Weighted cluster bounds for the spinless t–V model on a two-dimensional net with triangles, 10-rings and five sites per cell at n = 4/5

Spinless fermions move on an infinite two-dimensional lattice with sites A, B, C, D and E in each cell. Each cell's bonds, with the far end's cell offset in brackets, are of three types:
  α: A–C, B–E, C–E, A–B(0,1)
  β: A–D, D–E(1,0)
  γ: B–C, C–B(0,1)
Coordination numbers are 3 for A and E, 4 for B and C, and 2 for D.

  H = Σ_bonds [−t T_ij + V n_i n_j],

with T_ij = c†_i c_j + h.c. and n_i = c†_i c_i. Here t = 1 and V = −1. There are n = 4/5 fermions per site, or 4 per cell, and e is the ground-state energy per site. How well do clusters of 2 to 14 sites bound e from below?

Bounds are rounded outwards (lower ones down, upper ones up), and a tiny safety margin can shift even round values. Unless stated otherwise, gaps and percentages come from the printed numbers.

Single bonds. First write H as a sum of two-site operators h.
  α, 4 per cell (1 = A, 2 = C): h = −T_12 − n_1 n_2. With N = 0 to 2 fermions the lowest levels are 0, −1 and −1.
  β, 2 per cell (1 = A, 2 = D): the same h as α.
  γ, 2 per cell (1 = B, 2 = C): the same h as α.
The minima add, so e ≥ [4 × (−1) + 2 × (−1) + 2 × (−1)]/5 = −1.6000.

Upper bounds come from trial states. Uncorrelated sites, filled at random, have energy −1.024. A Hartree–Fock state with about equal densities on equivalent sites gives e ≤ −1.44467. Separate strips holding 15/16 of the bonds, in matrix-product states of bond dimension 50, give e ≤ −1.41185. A gap is the distance from a lower bound to −1.44467, relative to the energy −1.024 + 1.44467 = 0.42067 gained over the uncorrelated sites.

Anderson's clusters. Averaging a ground state over the lattice's symmetries keeps its energy and gives equivalent terms equal means. The equivalent sites are A ~ E and B ~ C. So if a cluster operator h has the same total coefficient, for each type of term, as one cell of H − μ Σ n_i, then 5e − 4μ = ⟨h⟩, which is at least the lowest level λ of h over all sectors of particle number. Each bound has its own best μ, and a cluster's means refer to a mixture of the lowest states of h with the right density. Several clusters (I, II, …) may share h, and then their λ add. In equal sharing, each of them counts once for every symmetric copy that it has per cell. The table gives the lower bound on e when each total is shared equally, and when the shares are optimized. Sites are named by position, so B10 is site B of cell (1,0).
row | sites | shape | bonds | largest sector | equal weights | optimized | gap | seconds
(a) | A00 C00 B01; A00 C00 D00 | triangle; path | 2α 1γ; 1α 1β | 3 | −1.60001 | −1.46690 | 5.3% | <0.1
(b) | A00 C00 B01; A00 D00 E10 | triangle; path | 2α 1γ; 2β | 3 | −1.53723 | −1.49149 | 11% | <0.1
(c) | A00 C00 D00 B01 | triangle, one dangling site | 2α 1β 1γ | 6 | −1.45942 | −1.45942 | 3.5% | <0.1
(d) | A00 C00 D00 E00 B01 | triangle, two dangling sites | 3α 1β 1γ | 10 | −1.48445 | −1.45942 | 3.5% | <0.1
(e) | A00 C00 D00 B01 E10 | triangle, two dangling sites | 2α 2β 1γ | 10 | −1.54205 | −1.45942 | 3.5% | <0.1
(f) | A00 B00 C00 D00 E00 B01 | two triangles, one dangling site | 4α 1β 2γ | 20 | −1.48738 | −1.45922 | 3.5% | <0.1
(g) | A00 B00 C00 D00 E00 B01 E01 | two triangles, two dangling sites | 5α 1β 2γ | 35 | −1.49817 | −1.45846 | 3.3% | 0.2
(h) | D01 A10 C10 D10 B11 C11 E11 | two triangles, two dangling sites | 4α 2β 2γ | 35 | −1.45830 | −1.45656 | 2.8% | <0.1
(i) | A00 B00 C00 D00 E00 B01 C01 E01 | three triangles, one dangling site | 6α 1β 3γ | 70 | −1.49034 | −1.45839 | 3.3% | 0.1
(j) | A01 D01 A10 C10 D10 B11 C11 E11 | two triangles, three dangling sites | 4α 3β 2γ | 70 | −1.50803 | −1.45497 | 2.4% | 0.1
(k) | A00 C00 D00 A01 B01 C01 D01 E01 B02 | three triangles, two dangling sites | 6α 2β 3γ | 126 | −1.47629 | −1.45840 | 3.3% | 0.2
(l) | A00 B00 C00 D00 E00 A01 B01 C01 E01 B02 | four triangles, one dangling site | 8α 1β 4γ | 252 | −1.49673 | −1.45837 | 3.3% | 0.6
(m) | D00 D01 A10 B10 C10 D10 E10 B11 C11 E11 | three triangles, three dangling sites | 6α 3β 3γ | 252 | −1.45823 | −1.45564 | 2.6% | 0.3
(n) | A00 C00 A01 B01 C01 D01 E01 A02 B02 C02 E02 B03 | five triangles, one dangling site | 10α 1β 5γ | 924 | −1.50079 | −1.45835 | 3.3% | 1
(o) | D01 D02 A10 C10 A11 B11 C11 D11 E11 B12 C12 E12 | four triangles, three dangling sites | 8α 3β 4γ | 924 | −1.46678 | −1.45554 | 2.6% | 1
(p) | A00 B00 C00 E00 A01 B01 C01 D01 E01 A02 B02 C02 E02 B03 | six triangles, one dangling site | 12α 1β 6γ | 3432 | −1.50329 | −1.45835 | 3.3% | 14
(q) | A01 D01 D02 A10 C10 D10 A11 B11 C11 D11 E11 B12 C12 E12 | four triangles, five dangling sites | 8α 5β 4γ | 3432 | −1.48492 | −1.45290 | 2.0% | 12
With equal weights (d), (e), (f), (g), (i), (j), (k), (l), (n), (o), (p) and (q) each lose to some smaller cluster. Optimized, (h) with 7 sites beats every equal-weight row. At equal size, optimized (j) beats (i), (m) beats (l), (o) beats (n) and (q) beats (p) despite having fewer bonds.

Number the sites as listed, from 1. Row (a) has bonds α 12 13, γ 23 in I and α 12, β 13 in II. Its optimized weights, at μ = −0.666, round to
  h on I = −2.664(T_12 + T_13)/2 − 2 T_23 + 0.577(n_1 n_2 + n_1 n_3)/2 − 2 n_2 n_3 − 1.407 n_1 − 1.124(n_2 + n_3)/2.
  h on II = −1.336 T_12 − 2 T_13 − 4.577 n_1 n_2 − 2 n_1 n_3 + 2.739 n_1 + 2.456 n_2 + 0.666 n_3.
With 0, 1, 2, … fermions the lowest levels are about 0.00, −3.955, −3.954, −3.954 on I; 0.00, −0.717, −0.717, −0.716 on II. The proved minima give e ≥ [−3.95477 − 0.71663 − 0.666 × 4]/5 = −1.46708. A separate certificate, not shown, has less rounded coefficients, and its own minima over all particle numbers give −1.46690.

Row (d) has bonds α 12 15 24, β 13, γ 25. Its optimized weights, at μ = −0.7, round to
  h = −1.81 T_12 − 1.68 T_15 − 0.51 T_24 − 2 T_13 − 2 T_25 − 1.58 n_1 n_2 − 1.23 n_1 n_5 − 1.19 n_2 n_4 − 2 n_1 n_3 − 2 n_2 n_5 + 0.41 n_1 + 0.99 n_4 + 0.62 n_2 + 0.78 n_5 + 0.7 n_3.
The levels are about 0.00, −3.44, −4.38, −4.493, −4.497, −4.500. The proved minimum gives e ≥ [−4.50001 − 0.7 × 4]/5 ≥ −1.46001. A separate certificate with less rounded coefficients gives −1.45942.

Row (e) has bonds α 12 14, β 13 35, γ 24. Its optimized weights, at μ = −0.71, round to
  h = −4(T_12 + T_14)/2 − 1.44 T_13 − 0.56 T_35 − 2 T_24 − 4(n_1 n_2 + n_1 n_4)/2 − 0.72 n_1 n_3 − 1.28 n_3 n_5 − 2 n_2 n_4 + 0.99 n_1 + 0.43 n_5 + 1.42(n_2 + n_4)/2 + 0.71 n_3.
The levels are about 0.00, −3.37, −3.92, −4.30, −4.457, −4.450. The proved minimum gives e ≥ [−4.45709 − 0.71 × 4]/5 ≥ −1.45942.

Row (j) has bonds α 34 36 68 78, β 12 28 35, γ 46 67. In its certificate, at μ = −0.79, h is the sum over rows of the coefficient times the average of the operators.
operators | equal share | mean at equal shares (uncertified) | optimized coefficient, rounded
T_ij on α bonds, total −4:
  T_34 | 1/4 | 0.13 | −0.77
  T_36 | 1/4 | 0.04 | −1.19
  T_68 | 1/4 | 0.02 | −1.21
  T_78 | 1/4 | 0.04 | −0.83
T_ij on β bonds, total −2:
  T_12 | 1/3 | 0.88 | −0.08
  T_28 | 1/3 | 0.22 | −1.13
  T_35 | 1/3 | 0.51 | −0.79
T_ij on γ bonds, total −2:
  T_46 | 1/2 | −0.02 | −1.01
  T_67 | 1/2 | −0.004 | −0.99
n_i n_j on α bonds, total −4:
  n_3 n_4 | 1/4 | 0.85 | −0.5
  n_3 n_6 | 1/4 | 0.88 | −1.32
  n_6 n_8 | 1/4 | 0.95 | −1.42
  n_7 n_8 | 1/4 | 0.95 | −0.76
n_i n_j on β bonds, total −2:
  n_1 n_2 | 1/3 | 0.05 | 0.35
  n_2 n_8 | 1/3 | 0.66 | −1.52
  n_3 n_5 | 1/3 | 0.33 | −0.83
n_i n_j on γ bonds, total −2:
  n_4 n_6 | 1/2 | 0.96 | −0.99
  n_6 n_7 | 1/2 | 0.99 | −1.01
n_i on A and E, total 1.58:
  n_1 | 1/3 | 0.35 | −0.4
  n_3 | 1/3 | 0.88 | 0.72
  n_8 | 1/3 | 0.96 | 1.26
n_i on B and C, total 1.58:
  n_4 | 1/3 | 0.96 | 0.32
  n_6 | 1/3 | 1.00 | 0.76
  n_7 | 1/3 | 0.99 | 0.5
n_i on D, total 0.79:
  n_2 | 1/2 | 0.70 | 0.46
  n_5 | 1/2 | 0.44 | 0.33
The levels are about 0.00, −2.03, −3.02, −3.48, −3.79, −3.95, −4.115, −4.114, −4.05. The proved minimum gives e ≥ [−4.11534 − 0.79 × 4]/5 ≥ −1.45507. A separate certificate with less rounded coefficients gives −1.45497. Equal weights let ⟨T_12⟩ exceed ⟨T_28⟩ by 0.66, and the optimum brings both to about 0.64.

Reweighting (j) gains 0.05306, or 84% of its gap at equal weights. By the unrounded bounds of separate runs, reweighting only n_i gives 98% of that gain, only n_i n_j gives 98% and only T_ij gives 73%. Reweighting all but n_i gives 99%, all but n_i n_j gives over 99% and all but T_ij gives 98%.

The gap 0.01030 of (j) splits among the terms of H by the difference of their uncertified means:
term | coefficient per site | mean in the bound | in the best trial state | part of the gap
T_ij on α bonds | −0.8 | 0.15201 | 0.12437 | 0.02211
T_ij on β bonds | −0.4 | 0.63643 | 0.63836 | −0.00077
T_ij on γ bonds | −0.4 | −0.01943 | −0.00679 | −0.00506
n_i n_j on α bonds | −0.8 | 0.75123 | 0.76285 | −0.00930
n_i n_j on β bonds | −0.4 | 0.30159 | 0.28337 | 0.00729
n_i n_j on γ bonds | −0.4 | 0.91234 | 0.92230 | −0.00398
These approximate parts add up to 0.01029.

Result: −1.45290 ≤ e ≤ −1.44467, a gap of 2.0%. The lower bound comes from row (q), by a separate certificate that is not shown.